The spinless Salpeter equation for two quarks of mass 0.25 GeV in a Coulomb-plus-logarithmic potential

In the continuum in three dimensions (ħ = c = 1, r in GeV⁻¹), H = 2√(p² + 0.0625) + V(r), with V = −0.3/r + 0.6 ln r. Bound the lowest level E for ℓ = 0, 1 and 2. Gaps are relative to the kinetic energy, without the rest mass.

Bounds are rounded outwards (lower ones down, upper ones up). Gaps and other percentages come from the printed numbers.

Two local substitutes for the root give lower bounds. One is Herbst's inequality, which in the sector ℓ is |p| ≥ C/r with C = 2Γ(ℓ/2 + 1)²/Γ(ℓ/2 + ½)². It's applied after √(p² + 0.0625) ≥ s|p| + 0.25√(1 − s²) for any s in [0, 1]. The other uses that the square root is operator monotone: for any φ(r), 0.0625 + p² ≥ M = 0.0625 + φ′ + (2ℓ + 2)φ/r − φ², so H ≥ V + 2√M if M ≥ 0. From above, the root lies below each tangent (0.0625 + p² + μ²)/(2μ), which gives a Schrödinger operator, and Ritz's method can take it exactly in momentum space. All bounds are proved in interval arithmetic. Brackets show the gap to the best bound on the other side.

For ℓ = 0, where the kinetic energy is about 0.539 (uncertified):
- With C = 2/π and s = 0.88, V + 1.76C/r ≥ 0.7877, with its minimum at r ≈ 1.4, and the mass adds about 0.2375, so E ≥ 1.025 (73%).
- φ = 0.5/r gives M = 0.25/r² + 0.0625 and E ≥ 0.818 (111%), tightest at r ≈ 0.99.
- φ = 0.03/r + 5/(10 + r) gives M = 0.0291/r² + 0.0625 + 9.7/(r(10 + r)) − 30/(10 + r)² and E ≥ 1.291 (23%), tightest at r ≈ 2.4.
- φ = 0.024/r + 13.9/(10 + r) − 5.376/(5 + r) gives M = 0.023424/r² + 0.0625 − 10.493952/(r(5 + r)) + 27.1328/(r(10 + r)) − 23.525376/(5 + r)² + 149.4528/((10 + r)(5 + r)) − 207.11/(10 + r)² and E ≥ 1.376 (7.6%), tightest at r ≈ 0.88 and 3.9.
- The best φ solves a Klein–Gordon problem: a validated node count shows 0.0625 + p² ≥ max(1.38 − V, 0)²/4, so E ≥ 1.380 (6.8%).
- The nonrelativistic tangent μ = 0.25 adds 0.5 to the level of p²/0.25 + V, at most 1.1127, so E ≤ 1.613 (43%).
- The tangent μ = 0.49 adds about 0.6176 to the level of p²/0.49 + V, at most 0.8758, so E ≤ 1.494 (21%).
- The radial function e^(−0.51r) has ⟨V⟩ ≈ 0.3888 and ⟨p²⟩ = 0.2601, so Jensen's inequality would put its kinetic term below 1.1360. Its momentum density, ∝ p²/(p² + 0.2601)⁴, gives about 1.0289, so E ≤ 1.418 (7.1%).
- Polynomials of 4, 6 and 8 terms times e^(−r) give E ≤ 1.41996, 1.41702 and 1.41681 (1 s).
So 1.380 ≤ E ≤ 1.41681, a gap of 6.8%. The last Ritz step gained 0.57% of that.

For ℓ = 1, where the kinetic energy is about 0.451 (uncertified):
- With C = π/2 and s = 0.85, V + 1.7C/r ≥ 1.4243, with its minimum at r ≈ 4.0, and the mass adds about 0.2634, so E ≥ 1.687 (41%).
- φ = 1.5/r gives M = 2.25/r² + 0.0625 and E ≥ 1.656 (48%), tightest at r ≈ 3.7.
- φ = 0.6/r + 0.089r e^(−0.1r) gives M = 1.44/r² + 0.0625 + 0.3382e^(−0.1r) − 0.0089r e^(−0.1r) − 0.007921r²e^(−0.2r) and E ≥ 1.845 (6.2%), tightest at r ≈ 3.2 and 9.7.
- φ = 0.17/r + 0.0957r e^(−0.1r) + 0.124r e^(−0.5r) gives M = 0.4811/r² + 0.0625 + 0.445962e^(−0.1r) − 0.00957r e^(−0.1r) − 0.00915849r²e^(−0.2r) + 0.57784e^(−0.5r) − 0.062r e^(−0.5r) − 0.0237336r²e^(−0.6r) − 0.015376r²e^(−r) and E ≥ 1.862 (2.4%), tightest at r ≈ 7.9.
- The best φ gives E ≥ 1.8649 (1.8%).
- The nonrelativistic tangent μ = 0.25 adds 0.5 to the level of p²/0.25 + V, at most 1.51258, so E ≤ 2.0126 (33%).
- The tangent μ = 0.47 adds about 0.60298 to the level of p²/0.47 + V, at most 1.30752, so E ≤ 1.9105 (10%).
- The radial function r e^(−0.44r) has ⟨V⟩ ≈ 0.91437 and ⟨p²⟩ = 0.1936, so Jensen's inequality would put its kinetic term below 1.01213. Its momentum density, ∝ p⁴/(p² + 0.1936)⁶, gives about 0.95876, so E ≤ 1.8732 (1.8%).
- Polynomials of 4, 6 and 8 terms times r e^(−0.6r) give E ≤ 1.873035, 1.872999 and 1.872999 (1.1 s).
So 1.8649 ≤ E ≤ 1.872999, a gap of 1.8%. The last Ritz step gained under 0.1% of that.

For ℓ = 2, where the kinetic energy is about 0.427 (uncertified):
- With C = 8/π and s = 0.84, V + 1.68C/r ≥ 1.7349, with its minimum at r ≈ 6.6, and the mass adds about 0.2713, so E ≥ 2.006 (28%).
- φ = 2.5/r gives M = 6.25/r² + 0.0625 and E ≥ 1.994 (31%), tightest at r ≈ 6.5.
- φ = 0.4/r + 0.087r e^(−0.1r) gives M = 1.84/r² + 0.0625 + 0.5394e^(−0.1r) − 0.0087r e^(−0.1r) − 0.007569r²e^(−0.2r) and E ≥ 2.112 (3.6%), tightest at r ≈ 9.5.
- φ = 0.26/r + 0.039r e^(−0.1r) + 0.2462r/(2 + r) gives M = 1.2324/r² + 0.0625 + 0.25272e^(−0.1r) − 0.0039r e^(−0.1r) − 0.001521r²e^(−0.2r) + 1.595376/(2 + r) − 0.0192036r²e^(−0.1r)/(2 + r) − 0.2462r/(2 + r)² − 0.06061444r²/(2 + r)² and E ≥ 2.1202 (1.7%), tightest at r ≈ 3.9 and 9.6.
- The best φ gives E ≥ 2.1238 (0.85%).
- The nonrelativistic tangent μ = 0.25 adds 0.5 to the level of p²/0.25 + V, at most 1.74968, so E ≤ 2.2497 (29%).
- The tangent μ = 0.46 adds about 0.59587 to the level of p²/0.46 + V, at most 1.55681, so E ≤ 2.1527 (6.8%).
- The radial function r² e^(−0.41r) has ⟨V⟩ ≈ 1.20174 and ⟨p²⟩ = 0.1681, so Jensen's inequality would put its kinetic term below 0.96042. Its momentum density, ∝ p⁶/(p² + 0.1681)⁸, gives about 0.92593, so E ≤ 2.1277 (0.91%).
- Polynomials of 4, 6 and 8 terms times r² e^(−0.4r) give E ≤ 2.127441, 2.127429 and 2.127429 (1.1 s).
So 2.1238 ≤ E ≤ 2.127429, a gap of 0.85%. The last Ritz step gained under 0.1% of that.

The step from ℓ = 0 to ℓ = 1 is therefore between 0.448 and 0.493 GeV.